A characteristic polynomial for the quantum dimer model on a pentagonal prism

The bonds ⟨ij⟩ are 1–2, 1–5, 1–6, 2–3, 2–7, 3–4, 3–8, 4–5, 4–9, 5–10, 6–7, 6–10, 7–8, 8–9, 9–10. The states are the coverings of all sites by disjoint bonds. Each way of re-pairing two dimers has amplitude −t, and adds v to the energy of the covering that allows it. Enclose the lowest eigenvalue E₀ for
  (a) t = 3; v = 2
  (b) t = 2; v = 1
  (c) t = 3; v = 1

Bounds are rounded outwards (lower ones down, upper ones up). Percentages come from the rounded numbers as printed.

(a) No off-diagonal element is positive, so by Perron–Frobenius some ground state is nonnegative and has every symmetry. Up to the site permutations (1 10 4 8 2 6 5 9 3 7) and (1 4)(2 3)(6 9)(7 8), the amplitudes (with their weights) are ψ₁ on [1–2 3–4 5–10 6–7 8–9] (5), ψ₂ on [1–2 3–8 4–9 5–10 6–7] (5), ψ₃ on [1–6 2–7 3–8 4–9 5–10] (1). The weight w counts the configurations that share an amplitude. H is symmetric for the squared norm Σ wψ², and ⟨H⟩ = Σ wψ(Hψ)/Σ wψ². On the amplitudes, H acts as
  (Hψ)₁ = 4ψ₁ − 6ψ₂
  (Hψ)₂ = −6ψ₁ + 6ψ₂ − 3ψ₃
  (Hψ)₃ = −15ψ₂ + 10ψ₃
The sums of the principal minors, size by size, are 4 + 6 + 10 = 20; −12 + 40 + 15 = 43; −300. So q(x) = det(x − H) = x³ − 20x² + 43x + 300.

Expand about a whole number just below the spectrum: q(−3 + u) = u³ − 29u² + 190u − 36. The roots u are real because H is Hermitian, and positive because the signs alternate. With cₖ the coefficient of uᵏ, Σ 1/u = −c₁/c₀ and Σ 1/u² = (c₁² − 2c₀c₂)/c₀², and each sum exceeds the term of the lowest root. Σ 1/u = 95/18 gives E₀ ≥ −2.8106 (Newton's step), and Σ 1/u² = (190² − 2·36·29)/36² gives E₀ ≥ −3 + 36/√34012 ≥ −2.8048. The quotient of the sums is a weighted mean of the roots, so E₀ ≤ −3 + 190·36/34012 ≤ −2.7988. The trial state ψ = (5, 6, 7) has Hψ = (−16, −15, −20) and ⟨H⟩ = (−400 − 450 − 140)/(125 + 180 + 49) = −165/59 ≤ −2.7966.

Hence −2.8048 ≤ E₀ ≤ −2.7988, a gap of 0.088% of the upper bound's depth below the best unsymmetrized configuration (at 4). Numerically (uncertified) E₀ ≈ −2.80475, so the upper bound has over 99% of the slack.

(b) Now
  (Hψ)₁ = 2ψ₁ − 4ψ₂
  (Hψ)₂ = −4ψ₁ + 3ψ₂ − 2ψ₃
  (Hψ)₃ = −10ψ₂ + 5ψ₃
The minors add to 2 + 3 + 5 = 10; −10 + 10 − 5 = −5; −90. So q(x) = x³ − 10x² − 5x + 90.

Now q(−3 + u) = u³ − 19u² + 82u − 12. Σ 1/u = 41/6 gives E₀ ≥ −2.8537, and Σ 1/u² = (82² − 2·12·19)/12² gives E₀ ≥ −3 + 12/√6268 ≥ −2.8485. Their quotient gives E₀ ≤ −3 + 82·12/6268 ≤ −2.8430. The trial state ψ = (4, 5, 6) has Hψ = (−12, −13, −20) and ⟨H⟩ = (−240 − 325 − 120)/(80 + 125 + 36) = −685/241 ≤ −2.8423.

Hence −2.8485 ≤ E₀ ≤ −2.8430, a gap of 0.11% of the upper bound's depth below the best unsymmetrized configuration (at 2). Numerically E₀ ≈ −2.84837, so the upper bound has 98% of the slack.

(c) Now
  (Hψ)₁ = 2ψ₁ − 6ψ₂
  (Hψ)₂ = −6ψ₁ + 3ψ₂ − 3ψ₃
  (Hψ)₃ = −15ψ₂ + 5ψ₃
The minors add to 2 + 3 + 5 = 10; −30 + 10 − 30 = −50; −240. So q(x) = x³ − 10x² − 50x + 240.

Now q(−6 + u) = u³ − 28u² + 178u − 36. Σ 1/u = 89/18 gives E₀ ≥ −5.7978, and Σ 1/u² = (178² − 2·36·28)/36² gives E₀ ≥ −6 + 36/√29668 ≥ −5.7910. Their quotient gives E₀ ≤ −6 + 178·36/29668 ≤ −5.7840. The trial state ψ = (4, 5, 7) has Hψ = (−22, −30, −40) and ⟨H⟩ = (−440 − 750 − 280)/(80 + 125 + 49) = −735/127 ≤ −5.7874.

Hence −5.7910 ≤ E₀ ≤ −5.7874, a gap of 0.046% of the trial energy's depth below the best unsymmetrized configuration (at 2). Numerically E₀ ≈ −5.79093, so the upper bound has 98% of the slack.